Torsional levels of methyl hydroperoxide

Let φ be the C–O–O–H dihedral angle of methyl hydroperoxide (SMILES COO). In cm⁻¹, on 2π-periodic functions,

H = −(d/dφ)F(d/dφ) + V, F = 20.8 + 0.8 cos φ,
V = 590 + 887 cos φ + 485 cos 2φ + 111 cos 3φ + 28 cos 4φ.

V was fitted to MP2/def2-TZVPP energies along a relaxed scan (rms error 5 cm⁻¹), and F to the inverse reduced moment of inertia; the rounded numbers define H. Let E₀ < E₁ < … be the levels whose states are even in φ. Bound the ground level E₀ and the spacings above it, and find what they prove about the shape of methyl hydroperoxide. All claims are about this model, not about experiment.

Bounds, including derived ones, the tabulated min U and any figure marked "at least", are rounded outwards (lower ones down, upper ones up). Percentages come from the printed numbers.

Between 0° and 180°, V peaks at 0° (2101.0) and 180° (105.0). The well at 122° has V = 0.50 and V″ = 596.96, so its harmonic quantum is √(2·20.372·596.96) = 155.96 and its harmonic ground level 78.48.

For any S(φ), Barta's inequality with exp S gives E₀ ≥ min U, where U = V − (FS′)′ − FS′². A cosine series S makes U a polynomial in cos φ, whose minimum is checked by Sturm's theorem.

S = −2.798 cos φ − 0.981 cos 2φ gives U ≈ 466.35 + 710.73 cos φ + 482.56 cos 2φ + 225.17 cos 3φ + 70.23 cos 4φ + 0.77 cos 5φ, with the minima 52.94 at 93° and 52.93 at 138°.

S = −2.08 cos φ − 0.662 cos 2φ + 0.106 cos 3φ gives a U with the minima 54.84 at 102° and 54.80 at 143°.

S = −3.73 cos φ − 1.6392 cos 2φ − 0.2756 cos 3φ − 0.09266 cos 4φ gives a U with the minima 59.66 at 67°, 59.64 at 110° and 59.64 at 148°.

cosines in S | best min U found | distance to the upper bound 61.702563, relative to the zero-point energy 61.2 | time
1 | 2.6 | 97% | 70 ms
2 | 52.9 | 14% | 100 ms
3 | 54.8 | 11% | 100 ms
4 | 59.6 | 3.4% | 200 ms
6 | 61.24 | 0.76% | 300 ms
8 | 61.608 | 0.15% | 500 ms
12 | 61.6989 | 0.0060% | 1.6 s

Excited levels need another argument. Keep cos mφ for m ≤ M. Within the omitted waves H ≥ 20m², and only the first 4 of them couple back, so a finite matrix bounds every level from below. That floor passes E₁ only from m ≈ √(181.6/20) = 3.0. The upper ends are Ritz values, and the results after this table use M = 12.

M | E₀ | E₁ | time
4 | [61.66, 61.82] | [135, 187] | 7 ms
8 | [61.702554, 61.702578] | [181.58446, 181.58461] | 8 ms
12 | [61.702562, 61.702563] | [181.584522, 181.584523] | 9 ms

In this table Barta's bound with 4 cosines is passed at M = 4. The lowest harmonic level, 78.48, is too high by at least 16.

With E₁ in [181.584522, 181.584523], the spacing E₁ − E₀ is 119.88 to 119.89. The same truncation works in the other sector, where the bounds are subtracted before rounding. Among sin mφ, the lowest level is 21.182 to 21.183 above E₀. E₀ is about 43.3 below the lowest peak, at 180°.

Gaps and ratios use the printed bounds unless stated. Intermediate decimals and uncertified values are each rounded from full precision, but the harmonic levels use the printed ones.